A particle in a polyiamond of 40 triangles

·· ▲A ·· ▲B ·· ·· ·· ·· ··
▲C ▼D ▲E ▼F ▲G ▼H ▲I ·· ▲J
▼K ▲L ▼M ▲N ▼O ▲P ▼Q ▲R ▼S
▲T ▼U ▲V ▼W ▲X ▼Y ▲Z ▼a ▲b
▼c ▲d ▼e ▲f ▼g ▲h ▼i ▲j ··
·· ▼k ·· ▼l ▲m ▼n ·· ·· ··

These equilateral triangles of side 1 are joined along their common edges. Bound the lowest eigenvalue λ₁ of the continuum −∇² with hard walls. How much must be known about the higher levels?

Bounds are rounded outwards (lower ones down, upper ones up), and the tabulated levels μ are rounded down and Ritz values up. Gaps come from the printed bounds.

The area is 10√3, so Faber–Krahn gives λ₁ ≥ 1.048. Along the three lattice directions, chord lengths ℓ are at most (5, 5, 5) in N, O, V, W and Z; (5, 5, 4) in G, L, M, P, U, X, Y, e, h and i; (5, 4, 4) in E, F, f and g. Each chord costs at least π²/ℓ², |∇ψ|² is 2/3 of the three squared derivatives' sum, and no triangle, listed or not, has a smaller Σ1/ℓ² than the first, so λ₁ ≥ (2π²/3)(1/25 + 1/25 + 1/25) ≥ 0.7895.

Crouzeix–Raviart functions are linear on each triangle and match only at edge midpoints. Their lowest level μ obeys μu = 16u − 4s, where s sums u over the other edges of an edge's two triangles. By Collatz–Wielandt, the largest s/u for any positive u on the 49 inner edges bounds μ from below:

edge | u | s | s/u ≤
AD | 16 | 19 + 40 = 59 | 3.688
BF | 26 | 48 + 49 = 97 | 3.731
CD | 19 | 16 + 15 + 40 = 71 | 3.737
CK | 15 | 19 + 36 = 55 | 3.667
DE | 40 | 16 + 19 + 48 + 64 = 147 | 3.675
EF | 48 | 26 + 40 + 64 + 49 = 179 | 3.730
EM | 64 | 40 + 48 + 64 + 84 = 236 | 3.688
FG | 49 | 26 + 48 + 38 + 71 = 183 | 3.735
GH | 38 | 49 + 71 + 20 = 140 | 3.685
GO | 71 | 49 + 38 + 90 + 85 = 262 | 3.691
HI | 20 | 38 + 36 = 74 | 3.700
IQ | 36 | 20 + 68 + 46 = 134 | 3.723
JS | 7 | 26 | 3.715
KL | 36 | 15 + 64 + 55 = 134 | 3.723
LM | 64 | 64 + 36 + 55 + 84 = 239 | 3.735
LU | 55 | 36 + 64 + 37 + 67 = 204 | 3.710
MN | 84 | 64 + 64 + 90 + 96 = 314 | 3.739
NO | 90 | 71 + 84 + 96 + 85 = 336 | 3.734
NW | 96 | 84 + 90 + 88 + 97 = 359 | 3.740
OP | 85 | 71 + 90 + 68 + 87 = 316 | 3.718
PQ | 68 | 36 + 85 + 87 + 46 = 254 | 3.736
PY | 87 | 85 + 68 + 93 + 78 = 324 | 3.725
QR | 46 | 36 + 68 + 26 + 41 = 171 | 3.718
RS | 26 | 7 + 46 + 41 = 94 | 3.616
Ra | 41 | 46 + 26 + 54 + 26 = 152 | 3.708
TU | 37 | 55 + 16 + 67 = 138 | 3.730
Tc | 16 | 37 + 22 = 59 | 3.688
UV | 67 | 55 + 37 + 88 + 69 = 249 | 3.717
VW | 88 | 96 + 67 + 69 + 97 = 329 | 3.739
Ve | 69 | 67 + 88 + 45 + 58 = 258 | 3.740
WX | 97 | 96 + 88 + 93 + 85 = 362 | 3.732
XY | 93 | 87 + 97 + 85 + 78 = 347 | 3.732
Xg | 85 | 97 + 93 + 65 + 62 = 317 | 3.730
YZ | 78 | 87 + 93 + 54 + 56 = 290 | 3.718
Za | 54 | 41 + 78 + 56 + 26 = 201 | 3.723
Zi | 56 | 78 + 54 + 48 + 28 = 208 | 3.715
ab | 26 | 41 + 54 = 95 | 3.654
cd | 22 | 16 + 45 + 18 = 79 | 3.591
de | 45 | 69 + 22 + 18 + 58 = 167 | 3.712
dk | 18 | 22 + 45 = 67 | 3.723
ef | 58 | 69 + 45 + 65 + 37 = 216 | 3.725
fg | 65 | 85 + 58 + 37 + 62 = 242 | 3.724
fl | 37 | 58 + 65 + 14 = 137 | 3.703
gh | 62 | 85 + 65 + 48 + 33 = 231 | 3.726
hi | 48 | 56 + 62 + 33 + 28 = 179 | 3.730
hn | 33 | 62 + 48 + 13 = 123 | 3.728
ij | 28 | 56 + 48 = 104 | 3.715
lm | 14 | 37 + 13 = 50 | 3.572
mn | 13 | 33 + 14 = 47 | 3.616

So μ ≥ 16 − 4×359/96 = 25/24, from NW. Liu's bound 1/λ₁ ≤ 1/μ + (0.1893h)² allows for what such functions miss on triangles of side h. With h = 1 it gives λ₁ ≥ 1.004. From above, take a continuous piecewise linear ψ with these values on the lattice with h = 1/2, where dots lie on the wall:

         ·       ·
       ·   ·   ·   ·
     ·   2   ·   3   ·   ·   ·       ·
   ·   3   5   7   8   6   4   ·   ·   ·
 ·   3   7  11  13  13  10   6   ·   0   ·
   ·   6  12  16  17  16  12   7   2   ·
     ·   9  15  19  19  16  11   5   ·
   ·   6  12  17  19  18  13   7   2   ·
 ·   3   8  12  15  16  13   8   ·   ·   ·
   ·   3   6   9  12  11   7   3   ·
     ·   2   ·   6   7   5   ·   ·   ·
       ·   ·   ·   3   3   ·
         ·       ·   ·   ·

With Σψ² = 6361 and Σψψ′ = 17499 over neighbouring pairs, λ₁ ≤ 32(19083 − 17499)/(19083 + 17499) ≤ 1.386. On finer meshes, the same two methods give:

h | edges | μ | lower | upper | gap/upper | time
1/2 | 218 | 1.2138 | 1.200 | 1.375 | 13% | 10 ms
1/4 | 916 | 1.256 | 1.252 | 1.317 | 4.9% | 20 ms
1/8 | 3752 | 1.272 | 1.271 | 1.297 | 2.0% | 60 ms
1/16 | 15184 | 1.27937 | 1.2791 | 1.2890 | 0.77% | 0.9 s (also bounding λ₂ to λ₅)

The finest mesh also proves λ₂ ≥ ρ = 3.08. For a normalized trial state u of energy Λ < ρ and a field σ with div σ = −Λu, let η² = ∫|σ − ∇u|². Lehmann–Goerisch gives 1/λ₁ ≤ 1/Λ + ρη²/(Λ²(ρ − Λ)).

degree | triangles | η² | lower | upper Λ | gap/upper | time
2 | 160 | 0.0185 | 1.265 | 1.2971 | 2.5% | 10 ms
4 | 160 | 0.0046 | 1.2790 | 1.2869 | 0.61% | 20 ms
2 | 328, graded | 0.0025 | 1.2819 | 1.2862 | 0.33% | 20 ms
4 | 496, graded | 2.2×10⁻⁵ | 1.283995 | 1.284033 | 0.0030% | 60 ms

Keep degree 4 without grading, whose lowest Ritz values are 1.2869, 3.101, 3.296 and 5.223. With n states, ρ must bound level n + 1 and exceed the n-th of these.

n | source of ρ | ρ | λ₁ ≥ | gap/1.2869
1 | two equal discs (Krahn–Szegő) | 2.09 | 1.275 | 0.92%
1 | h = 1/2 | 2.82 | 1.2784 | 0.66%
1 | h = 1/4 | 3.00 | 1.2788 | 0.63%
1 | h = 1/16 | 3.08 | 1.2790 | 0.61%
2 | h = 1/16 | 3.27 | 1.2793 | 0.59%
4 | h = 1/16 | 5.84 | 1.2809 | 0.47%